Two qubits with XY exchange, and one mode with tilted coupling

With Pauli matrices X, Y, Z and an untruncated oscillator a, in units of a's quantum,
H = −0.25(X₁X₂ + Y₁Y₂) + a†a + (0.4X₂ + 0.2Z₂)(a + a†).
Bound the ground energy E from below, by sums of squares and by constraints on the ground state's moments.

Bounds are rounded outwards (lower ones down, upper ones up). Gaps and percentages come from the printed numbers, unless stated otherwise.

H is real and commutes with Y₁Y₂(−1)^(a†a). A Ritz state with up to 6 quanta gives E ≤ −0.63303866, which is S ≈ 0.133 below the uncoupled level at −0.500. Dropping the square A†A with A = 0.4X₂ + 0.2Z₂ + a leaves −0.2 − 0.25(X₁X₂ + Y₁Y₂), so E ≥ −0.7000, a gap of 0.50 S.

Any other squares A†A may be dropped too, if what remains acts on the qubits alone. Letting A combine a, a† and qubit operators of the same symmetry gives −0.6400, closing 90% of that gap. Further terms in A, the best pair first, with the runners-up in brackets:
Y₁Y₂a and Y₁Y₂a†: −0.63347, 99% closed (in their place, the pair with Z₁Z₂a would reach about −0.63417 and that with Z₁X₂a −0.63586).

Pruned and rounded, such a certificate is H = R + Σ Qᵢⱼvᵢ†vⱼ, with Q positive semidefinite and given by its lower triangle:
v = (Z₁, X₂, Z₂, iY₁X₂, iY₁Z₂, a, a†, Y₁Y₂a, Y₁Y₂a†),
Q = [0.122; 0, 0.156; 0, 0.063, 0.027; −0.124, 0.048, 0.02, 0.154; 0, −0.115, −0.048, −0.064, 0.157; 0.01, 0.169, 0.074, 0.011, −0.029, 0.484; −0.01, 0.03, 0.011, 0.021, −0.03, −0.001, 0.011; −0.014, 0.031, 0.021, 0.089, −0.171, −0.011, 0.001, 0.493; −0.014, 0.03, 0.011, 0.026, −0.03, −0.001, 0.011, 0.001, 0.012].
Expanding reproduces H's terms with oscillators, here up to adjoints:
X₂a: 0.169 + 0.03 + 0.171 + 0.03 = 0.4
Z₂a: 0.074 + 0.011 + 0.089 + 0.026 = 0.2
a†a: 0.484 + 0.011 + 0.493 + 0.012 = 1
Z₁a: 0.01 − 0.01 = 0
iX₁Y₂a: 0.014 − 0.014 = 0
iY₁X₂a: −0.021 + 0.011 − 0.011 + 0.021 = 0
iY₁Z₂a: 0.031 − 0.03 + 0.029 − 0.03 = 0
a²: −0.001 + 0.001 = 0
Y₁Y₂a²: −0.001 + 0.001 = 0
Y₁Y₂a†a: −2·0.011 + 2·0.011 = 0
What remains is R = −0.639 − 0.002(X₁X₂ + Y₁Y₂), whose lowest eigenvalue gives E ≥ −0.643. This short version closes 85% of the first gap.

Allowing every A that is linear in the oscillator is the same as minimizing ⟨H⟩ over moments of degree 2 with all ⟨A†A⟩ ≥ 0, and gives −0.63335. An eigenstate also has ⟨[H, O]⟩ = 0, which that optimum violates. Of the most violated cases, these four gain most, with shares from unrounded bounds:
[H, iY₁a²] = −0.8iY₁X₂a − 0.4iY₁Z₂a − 2iY₁a² + 0.5Z₁X₂a² has the mean −0.020. Imposed alone, it closes 36% of what is left.
[H, iY₁a†a] = 0.4i(Y₁X₂a − Y₁X₂a†) + 0.2i(Y₁Z₂a − Y₁Z₂a†) + 0.5Z₁X₂a†a has the mean −0.0063. Imposed alone, it closes 25% of what is left.
[H, Z₁a] = −0.4Z₁X₂ − 0.2Z₁Z₂ − Z₁a − 0.5i(X₁Y₂a − Y₁X₂a) has the mean −0.0075. Imposed alone, it closes 13% of what is left.
[H, X₂a] = −0.4 + 0.2iY₂ − X₂a + 0.5iY₁Z₂a + 0.4i(Y₂a² + Y₂a†a) has the mean 0.0055. Imposed alone, it closes 7.5% of what is left.
A ground state has ⟨O†[H, O]⟩ ≥ 0 as well, since O cannot lower its energy. One case limits the fourth moment:
O = a²: ⟨0.8X₂a†²a + 0.4Z₂a†²a + 2a†²a²⟩ ≤ 0.

In the table O runs over the products whose commutator fits the degree, and ⟨Oᵢ†[H, Oⱼ]⟩ is a positive matrix.
constraints | moments | lower bound | gap/S | time
degree 2: squares | 27 | −0.63335 | 0.0023 | 10 ms
and [H, O] | 27 | −0.633092 | 4.0e-4 | 20 ms
and O†[H, O] | 27 | −0.6330406 | 1.5e-5 | 40 ms
degree 4: squares alone | 65 | −0.63335 | 0.0023 | 40 ms
and O†[H, O] for O = a² | 65 | −0.63303937 | 5.3e-6 | 30 ms
and [H, O] | 65 | −0.63303876 | 7.5e-7 | 20 ms
and O†[H, O] | 65 | −0.63303868 | 1.5e-7 | 60 ms
Squares of degree 4 alone gain nothing, as their quartic terms cannot cancel. The solver's residuals are bounded with the ground state's ‖aᵏψ‖ ≤ 0.6ᵏ, which follows from taking those powers for O. Maximizing ⟨H⟩ under the last row's constraints gives E ≤ −0.6330386 with no trial state.

With ⟨H⟩ held below the Ritz bound, the sixth row encloses these moments of the equal mixture of ground states:
moment | first row's optimum (uncertified) | proved
⟨X₁X₂⟩ | 0.980 | [0.9806, 0.9807]
⟨Y₁Y₂⟩ | 0.836 | [0.8356, 0.8357]
⟨X₂a⟩ | −0.294 | [−0.2918, −0.2917]
⟨Z₂a⟩ | −0.114 | [−0.1140, −0.1139]
⟨a²⟩ | 0.141 | [0.1394, 0.1395]
⟨a†a⟩ | 0.102 | [0.1000, 0.1001]